Sums of squares for a spin-½ chain with XX, YY, X and Z terms

Each site n ∈ ℤ has a spin ½, with Pauli matrices Xₙ, Yₙ, Zₙ, and

H = Σₙ [XₙXₙ₊₁ − YₙYₙ₊₁ − 1.5 Xₙ − Zₙ].

Bound the ground-state energy per site, e, by writing H as a constant plus squares.

Bounds are rounded outwards (lower ones down, upper ones up), but values after ≈ are rounded to the nearest. Gaps come from the printed numbers.

Term by term, e ≥ −4.5. Anticommuting terms do better: (−Y₁Y₂ − 1.5X₁ − Z₁)² = 4.25, which leaves X₁X₂, so e ≥ −√4.25 − 1 ≥ −3.062.

A square A†A has a nonnegative mean, and a Pauli string's lies in [−1, 1]. Write ≃ for equality once summed over translates.
A = 2 − X₂ − Z₂ − Y₁Y₂ + X₂X₃ has A†A = 8 − 4X₂ − 4Z₂ − 2X₃ − 4Y₁Y₂ + 4X₂X₃ ≃ 8 − 6X₁ − 4Z₁ + 4X₁X₂ − 4Y₁Y₂.
The summand of H is then ≃ 0.25 A†A − 2, so e ≥ −2.

A better choice:
B = 4 + 2X₁X₂ + 4iX₂Y₃ − 5Y₂Y₃ − 3iZ₂Y₃ + 2iX₁Y₃ has B†B = 74 − 30X₂ − 40Z₂ + 32X₁X₂ − 12X₁Z₂ − 40Y₂Y₃ − 12X₁Y₂Y₃ ≃ 74 − 30X₁ − 40Z₁ + 32X₁X₂ − 12X₁Z₂ − 40Y₁Y₂ − 12X₁Y₂Y₃.
C = 4 − X₁ − 2X₂ − 2Z₂ + 2X₁X₂ − 2Y₂Y₃ has C†C = 33 − 16X₁ − 20X₂ − 16Z₂ + 20X₁X₂ + 4X₁Z₂ − 16Y₂Y₃ + 4X₁Y₂Y₃ ≃ 33 − 36X₁ − 16Z₁ + 20X₁X₂ + 4X₁Z₂ − 16Y₁Y₂ + 4X₁Y₂Y₃.
D = X₂ + iY₂ − iY₁Z₂ has D†D = 3 − 2Z₂ − 2Y₁Y₂ ≃ 3 − 2Z₁ − 2Y₁Y₂.
The summand of H is then ≃ (1/92) B†B + (3/92) C†C + (1/46) D†D − 179/92, so e ≥ −179/92 ≈ −1.9457.

Matrix-product states of bond dimension χ give e ≤ −1.8704 (χ = 2), −1.87317 (χ = 4) and −1.87319 (χ = 8 to 32). From its unrounded means, the best has ⟨B†B⟩ = 2.9, ⟨C†C⟩ = 0.788 and ⟨D†D⟩ = 0.70. With their weights these contribute 0.0315 + 0.0257 + 0.0152 = 0.0724, which up to rounding is its excess over −179/92. The best product state found has −1.53125, which puts the correlation energy at about 0.34194. Gaps to −1.87319 below are fractions of that.

A semidefinite program finds the best squares built from all strings, of limited length, in a window of sites, with leftover terms of H bounded by their size:

most factors | most sites spanned | window | strings | e ≥ | gap | time
1 | 1 | 4 | 13 | −2.247 | 109% | 0.02 s
1 | 1 | 12 | 37 | −2.234 | 106% | 0.03 s
2 | 2 | 4 | 40 | −1.896 | 6.7% | 0.04 s
2 | 2 | 10 | 112 | −1.8759 | 0.79% | 0.5 s
2 | 3 | 6 | 100 | −1.8771 | 1.1% | 0.3 s
3 | 3 | 4 | 112 | −1.896 | 6.7% | 0.2 s
3 | 3 | 6 | 208 | −1.8770 | 1.1% | 3 s
2 | 3 | 10 | 184 | −1.87382 | 0.18% | 3 s

So −1.87382 ≤ e ≤ −1.87319. The lower bound comes from the row (2, 3, 10), by a separate certificate that is not printed. The row (2, 2, 10) falls from −1.8759 to −1.889 when the squares may not use Yₙ anywhere, −1.884 without Xₙ, −1.8773 without Zₙ, −1.8773 without ZₙYₙ₊₁, −1.8773 without YₙZₙ₊₁, −1.8766 without ZₙXₙ₊₁, −1.8766 without XₙZₙ₊₁ and −1.8763 without the identity. Other strings, which it uses no more than these, were not tested.

uncertified mean | best row's optimum | trial state
XₙXₙ₊₁ | −0.312 | −0.311
YₙYₙ₊₁ | 0.484 | 0.480
Xₙ | 0.274 | 0.275
Zₙ | 0.667 | 0.670
XₙZₙ₊₁ | 0.363 | 0.365
XₙYₙ₊₁Yₙ₊₂ | 0.211 | 0.211